Barta's bound for the XXZ model on a triangulated polyhedron with 18 vertices

For 18 spins 1/2, H = Σ (−SᵢˣSⱼˣ − SᵢʸSⱼʸ − 0.5 SᵢᶻSⱼᶻ) over 48 bonds: the path 1–2–…–18, 1–4, 1–5, 1–6, 2–4, 2–6, 3–6, 3–7, 4–7, 4–10, 5–8, 5–10, 5–11, 6–8, 7–9, 7–10, 8–11, 8–12, 9–12, 9–14, 9–15, 10–15, 11–15, 11–17, 12–14, 12–17, 13–17, 13–18, 14–16, 14–18, 15–17, 16–18. Bound the lowest energy E with total Sᶻ = 0, and the step from E to the lowest energy with Sᶻ = 1.

Bounds are rounded outwards (lower ones down, upper ones up) unless marked “about”, and the stars' minima are rounded down. Errors and the step's range come from the printed bounds.

Every exchange element is −1/2, though the graph has odd loops, so E ≥ min Hψ/ψ for any ψ > 0 on the 48,620 configurations with 9 spins down. If a counts antiparallel bonds, ψ = 1 has Hψ/ψ = −6 − 0.25a. As a is at most 32 and averages 48×2×9×9/(18×17) = 432/17, −14 ≤ E ≤ −12.352.

Take ψ = tᵃ with t = 1.04. Exchanging an antiparallel bond's spins adds −½t^(the change in a) to the diagonal energy. The worst configuration at each a:
a | configurations | down spins of the worst | Hψ/ψ
32 | 660 | {1,2,7,8,10,11,13,14,16} | 2 − ½(5 + 27t⁻²) ≥ −12.982
30 | 4288 | {2,4,5,7,8,11,13,14,16} | 1.5 − ½(t² + 16 + 13t⁻²) ≥ −13.051
28 | 10,412 | {4,5,6,7,10,12,13,14,16} | 1 − ½(6t² + 16 + 6t⁻²) ≥ −13.019
26 | 12,792 | {2,3,5,6,10,11,13,14,15} | 0.5 − ½(12t² + 14) ≥ −12.990
24 | 10,906 | {1,2,6,7,9,10,13,14,15} | −½(5t⁴ + 10t² + 9) ≥ −12.833
22 | 6080 | {1,2,4,9,10,12,13,14,15} | −0.5 − ½(t⁶ + 6t⁴ + 15t²) ≥ −12.755
20 | 2256 | {1,2,6,7,8,9,12,13,14} | −1 − ½(5t⁶ + 6t⁴ + 7t² + 2) ≥ −12.459
18 | 832 | {2,3,6,7,8,9,12,13,14} | −1.5 − ½(8t⁶ + 6t⁴ + 4t²) ≥ −12.235
16 | 312 | {1,4,5,7…12} | −2 − ½(3t⁶ + 10t⁴ + 2t² + 1) ≥ −11.329
14 | 40 | {1,2,3,4,6,7,8,9,12} | −2.5 − ½(3t⁶ + 4t⁴ + 7t²) ≥ −10.524
12 | 32 | {1,2,4…10} | −3 − ½(4t⁶ + 4t⁴ + 3t² + 1) ≥ −9.993
10 | 8 | {1…9} | −3.5 − ½(3t⁶ + 4t⁴ + 2t² + t⁻²) ≥ −9.282
8 | 2 | {1…8,10} | −4 − ½(4t⁶ + 4t²) ≥ −8.694
So E ≥ −13.051. Raising t worsens the row a = 28, and lowering it a = 30. Numerically, those values of a hold 29% and 15% of the true state's weight.

For comparison, a star of d bonds with Sᶻ = m has its lowest level at −Δ/4 − ½√((d+1)²/4 + (Δ² − 1)m²) if |m| ≤ (d − 1)/2, where Δ = −0.5 is the zz coupling. Its polarized states, at Δd/4, lie higher. H is half the sum of the stars of 4 and 6 bonds around every site, with the minima 0.125 − ½√(2.5² − 0.75×0.5²) and 0.125 − ½√(3.5² − 0.75×0.5²), so E ≥ ½(−6×1.107 − 12×1.612) = −12.993.

The eigenvector certifies −12.54115 ≤ E ≤ −12.54114. Barta's and Rayleigh's bounds, each optimized, with parameters counted after symmetry and errors relative to that upper end:
  tᵃ (1 parameter, 0.1 s): −13.023 (3.8%) and −12.484 (0.46%)
  a factor per bond (9 parameters, 0.2 s): −12.952 (3.3%) and −12.495 (0.37%)
  + pairs at distance 2 (23 parameters, 0.7 s): −12.599 (0.46%) and −12.54106 (<0.001%)
  + all pairs (30 parameters, 1 s): −12.586 (0.36%) and −12.54108 (<0.001%)
Rayleigh's best t is about 1.061, and at its unrounded value Barta's bound is about −13.5.

With 8 spins down, such functions give [−12.506, −12.45992]. So by them alone the step lies between −12.506 + 12.54108 = 0.03508 and −12.45992 + 12.586 = 0.12608. That sector's eigenvector certifies [−12.45999, −12.45998], and the two eigenvectors narrow the difference to [0.08115, 0.08117].